Relaxation rate of a facilitated spin chain

In equilibrium the sites of an infinite chain independently hold 0 or 1, with probabilities 2/3 and 1/3. Site i is redrawn at rate 1 if at least one of the sets {i + 1} and {i + 2} holds only 1's, and is frozen otherwise. Bound the generator's gap Δ.

All bounds are rounded outwards (lower ones down, upper ones up). The percentage width comes from the printed bounds.

Minus the generator is H = Σhᵢ, where hᵢ = g(1 − average over site i), and the rate g depends on the context, which is written with a dot for that site. A site with 11 on its right is always mobile, so that string can spread to free any site, and only constants are invariant.

On 2 free sites (in parentheses) between fixed ones, the nonzero blocks of H are
(00,01,10,11)01: [[1,−1,0,0], [−2,3,0,−1], [0,0,1,−1], [0,−2,−2,4]]/3, characteristic polynomial x(x − 1)(3x² − 6x + 1), eigenvalues 0, (3 − √6)/3, 1, (3 + √6)/3
(00,01,10,11)10 (and 1 more with this spectrum): [[2,−1,−1,0], [−2,3,0,−1], [−2,0,3,−1], [0,−2,−2,4]]/3, eigenvalues 0, 1 (×2), 2
(01,11)00: [[1,−1], [−2,2]]/3, eigenvalues 0, 1

On 3 free sites, the nonzero blocks of H are
(000,001,010,011,100,101,110,111)01: [[1,−1,0,0,0,0,0,0], [−2,4,0,−1,0,−1,0,0], [0,0,2,−1,0,0,−1,0], [0,−2,−2,5,0,0,0,−1], [0,0,0,0,1,−1,0,0], [0,−2,0,0,−2,5,0,−1], [0,0,−2,0,0,0,3,−1], [0,0,0,−2,0,−2,−2,6]]/3, characteristic polynomial x(x − 1)(3x² − 6x + 1)(27x⁴ − 162x³ + 315x² − 216x + 32), eigenvalues 0, (3 − √6)/3, 0.201, 1, 1.12, …
(000,001,010,011,100,101,110,111)10 (and 1 more with this spectrum): [[2,−1,−1,0,0,0,0,0], [−2,4,0,−1,0,−1,0,0], [−2,0,4,−1,0,0,−1,0], [0,−2,−2,5,0,0,0,−1], [0,0,0,0,2,−1,−1,0], [0,−2,0,0,−2,5,0,−1], [0,0,−2,0,−2,0,5,−1], [0,0,0,−2,0,−2,−2,6]]/3, characteristic polynomial x(x − 1)²(x − 2)²(9x³ − 45x² + 60x − 16), eigenvalues 0, 0.354, 1 (×2), 1.71, 2 (×2), …
(001,011,101,111)00: [[2,−1,−1,0], [−2,3,0,−1], [−2,0,3,−1], [0,−2,−2,4]]/3, eigenvalues 0, 1 (×2), 2
(010,110)00: [[1,−1], [−2,2]]/3, eigenvalues 0, 1

Upper bounds. A test function Σₓe^(ikx)uₓ gives Δ ≤ f/S, its Dirichlet form over its variance, per site. Below, [w] is 1 where the string w occurs and 0 elsewhere. For u = [000000] at k = 0, f sums probability × rate × |change|² over one direction of each move that contributes: 00000(1→0)01 64/6561 × 2/3 × 4; 00000(1→0)1 32/2187 × 2/3 × 1; 10000(1→0)01 32/6561 × 2/3 × 1. S is the Fourier sum of the covariances at all distances, and both come from unrounded values. The best few distinct bounds from each length of string, with k the best multiple of π/2 or π/3 for each u:
u | mean | covariance at distance 0, 1, … | k | S | f | Δ ≤
[0] | 2/3 | 2/9 | 0 | 2/9 | 10/81 | 5/9
[00] | 4/9 | 20/81, 8/81 | 0 | 4/9 | 16/81 | 4/9
[10] | 2/9 | 14/81, −4/81 | π | 22/81 | 10/81 | 5/11
[000] | 8/27 | 152/729, 80/729, 32/729 | 0 | 376/729 | 32/243 | 12/47
[100] | 4/27 | 92/729, −16/729, −16/729 | π/2 | 124/729 | 32/729 | 8/31
[0000] | 16/81 | 1040/6561, 608/6561, 320/6561, 128/6561 | 0 | 3152/6561 | 64/729 | 36/197
[00000] | 32/243 | 0.114, 0.0704, 0.0412, 0.0217, … | 0 | 7840/19683 | 128/2187 | 36/245
[000000] | 64/729 | 0.0801, 0.0508, 0.0313, 0.0183, … | 0 | 0.308 | 256/6561 | 0.127
Optimizing u on 2, 3, 7, 9 sites (2, 4, 64, 256 parameters, 0.4 s) gives Δ ≤ 4/9, 0.221, 0.0923, 0.0746.

Lower bounds. Let εₘ be the least nonzero level of m consecutive terms with the worst fixed boundary. Terms more than 2 apart commute, so their products are ≥ 0, and ‖h‖ ≤ 1. Squaring the block and adding its translates, as Knabe did, then gives Δ ≥ (mεₘ − 2²)/(m − 2), which no length below makes positive. More flexibly, a semidefinite program makes Σᵢⱼhᵢhⱼ/(m − |i − j|) − γΣhᵢ/m + Y⊗1 − 1⊗Y ≥ 0 on the block, where Y acts on the excited states of m − 1 terms, within each class of strings that they connect. Over all translates Y cancels and only distant products are missing, so H² ≥ γH and Δ ≥ γ.
m | largest matrix | εₘ ≥ | that boundary | unknowns in Y | γ | seconds
3 | 8 | 0.1835 | …01 | 19 | fails (≈ −0.49) | 0.02
4 | 16 | 0.1148 | …01 | 91 | fails (≈ −0.25) | 0.04
5 | 32 | 0.1035 | …01 | 395 | fails (≈ −0.029) | 0.1
6 | 64 | 0.0877 | …01 | 1643 | fails (≈ −0.0021) | 1
7 | 128 | 0.0791 | …01 | 6699 | 0.0135 | 43
8 | 256 | 0.0718 | …01 | – | not run | 0.1

What mattered at m = 7. Each version of that inequality is limited by a worst block state (uncertified), whose products at distance 0, 1, … add up to about the best γ, in units of its energy. With Y = 0 it has 9, 7, 19, 12, 23, 10, 20% of its energy on successive terms, whereas Y forces equal shares.
version | % of its energy in the leading contexts | products by distance | γ
Y = 0 | ·01: 74, ·10: 20, ·11: 6 | 1.000, −0.279, −1.039, 0.069, 0.069, 0.004, 0.002 | none
no products beyond distance 2 | ·01: 70, ·10: 20, ·11: 10 | 1.000, −0.221, −0.996 | none
full | ·01: 72, ·10: 19, ·11: 9 | 1.0000, −0.1993, −0.9189, 0.0590, 0.0648, 0.0052, 0.0029 | 0.0135

So 0.0135 ≤ Δ ≤ 0.0746, a width of 82% of the upper bound.